Boundary terms in a cluster bound for the Hubbard model on the NbO net at n = 1/2

Spin-½ electrons move on an infinite three-dimensional lattice with sites A, B and C in each cell. Each cell's bonds, with the far end's cell offset in brackets, are B–A(1,0,0), C–A(1,0,0), A–B(0,1,0), C–B(0,1,0), A–C(0,0,1), B–C(0,0,1). Each site has four bonds.

  H = −Σ_bonds t T_ij + Σ_sites U d_i,

with T_ij = Σ_σ (c†_iσ c_jσ + h.c.), n_i = n_i↑ + n_i↓ and d_i = n_i↑ n_i↓. Here t = 1 and U = 4. There are n = 1/2 electrons per site, or 3/2 per cell, and e is the ground-state energy per site.

Take the cluster A000 B000 C001 B011, with sites numbered 1 to 4 in that order. Sites are named by position, so B100 is site B of cell (1,0,0). Which equalities between the means of equivalent operators raise its lower bound on e most, starting from equal weights?

Bounds are rounded outwards (lower ones down, upper ones up). Gaps and percentages come from the printed numbers.

Averaging a ground state over the lattice's symmetries keeps its energy and gives equivalent terms equal means. All sites are equivalent. So if a cluster operator h has the same total coefficient, for each type of term, as one cell of H − μ Σ n_i, then 3e − 1.5μ = ⟨h⟩, which is at least the lowest level λ of h over all sectors of particle number and Sᶻ. Each bound has its own best μ, and a cluster's means refer to a mixture of the lowest states of h with the right density. The cluster has the bonds 13 23 34. Equal weights give
  h = −2(T_13 + T_23 + T_34) + 3(d_1 + d_2 + d_3 + d_4) − μ[0.75(n_1 + n_2 + n_3 + n_4)],
and e ≥ −2.0406 at μ ≈ 0.00. The largest sector has 36 states. Some of the means that should agree are (uncertified)
  d_1 0.018, d_2 0.018, d_3 0.159;
  n_1 0.377, n_2 0.377, n_3 0.870.

Upper bounds come from trial states. Uncorrelated sites, filled at random so as to minimize just the on-site terms, have energy 0. A Hartree–Fock state (local spins up to 0.03, a net spin of 0.03 per site) gives e ≤ −1.0144. Separate rods holding 13/18 of the bonds, in matrix-product states of bond dimension 50, give e ≤ −0.8657. A gap is the distance from a lower bound to −1.0144, relative to the energy 1.0144 gained over the uncorrelated sites.

If operators F and G are equivalent in the lattice, a multiple of F − G may be added to h, and the best one forces ⟨F⟩ = ⟨G⟩. Below, operators are averaged over the permutations generated by (2 4). We write X_ij = Σ_σ (c†_iσ c_jσ + h.c.) n_i,−σ, Y_ij = Σ_σ (c†_iσ c_jσ + h.c.)(n_i,−σ − n_j,−σ)² and R_kij = c†_k↑ c†_k↓ (c_i↓ c_j↑ + c_j↓ c_i↑) + h.c. For the three types of operator whose means disagree most, among simple ones on up to three orbitals, imposing just the most violated relation gives
  n_3 − n_2, with mean 0.493: e ≥ −1.8699;
  X_31 − X_23, with mean 0.323: e ≥ −1.9770;
  d_3 − d_2, with mean 0.141: e ≥ −1.8978.
Each step below makes such trials and keeps the best, reoptimizing all coefficients. An arrow is a translation, and ~ another symmetry.
step | F | G | their sites | ⟨F⟩, ⟨G⟩ before | both after | lower bound | its rise as a share of the starting gap
1 | n_3 | n_2 | C001 ~ B000 | 0.870, 0.377 | 0.568 | −1.8699 | 17%
2 | X_32 | X_13 | C001 B000 ~ A000 C001 | 0.301, 0.078 | 0.218 | −1.8207 | 4.8%
3 | n_3 | n_1 | C001 ~ A000 | 0.513, 0.461 | 0.500 | −1.8170 | 0.4%
4 | Y_13 | Y_23 | A000 C001 ~ B000 C001 | 0.439, 0.380 | 0.406 | −1.8086 | 0.8%
5 | R_123 | R_213 | A000 B000 C001 ~ B000 A000 C001 | 0.211, 0.196 | 0.203 | −1.8082 | 0.04%

Steps 2, 4 and 5 bring in operators that h did not contain. Rounded to three decimals, the final certificate, at μ = −0.761, adds to h
  1.424(n_3 − n_2) + 1.478(X_32 − X_13) + 0.712(n_3 − n_1) + 0.821(Y_13 − Y_23) + 0.164(R_123 − R_213).
With 0, 1, 2, … electrons the lowest levels are about 0.00, −2.46, −4.283, −4.264, −3.83, −1.74, 0.84, 8.12, 16.57. The proved minimum gives e ≥ [−4.2830 − 0.761 × 1.5]/3 ≥ −1.8082.

Optimizing the weights of H's terms imposes 5 relations and gives −1.8082. Whole families, with S_i the spin at i, P_ij = c†_i↑ c†_i↓ c_j↓ c_j↑ + h.c. and S_ij = ½ c†_i σ c_j + h.c. (σ being the Pauli matrices), add next to nothing to that. The trials were of n_i n_j, S_i·S_j, P_ij, X_ij, Y_ij, n_i d_j, d_i d_j, n_k T_ij, S_k·S_ij, R_kij, d_k T_ij, n_k S_i·S_j and d_k S_i·S_j, alone and in combination.

The gap 0.7938 of the best bound splits among the terms of H by the difference of their uncertified means:
term | coefficient per site | mean in the bound | in the best trial state | part of the gap
d_i | 4 | 0.036 | 0.062 | 0.104
T_ij | −2 | 0.976 | 0.631 | 0.690

Result: −1.8082 ≤ e ≤ −1.0144, a gap of 78%. The lower bound comes from step 5, as worked above.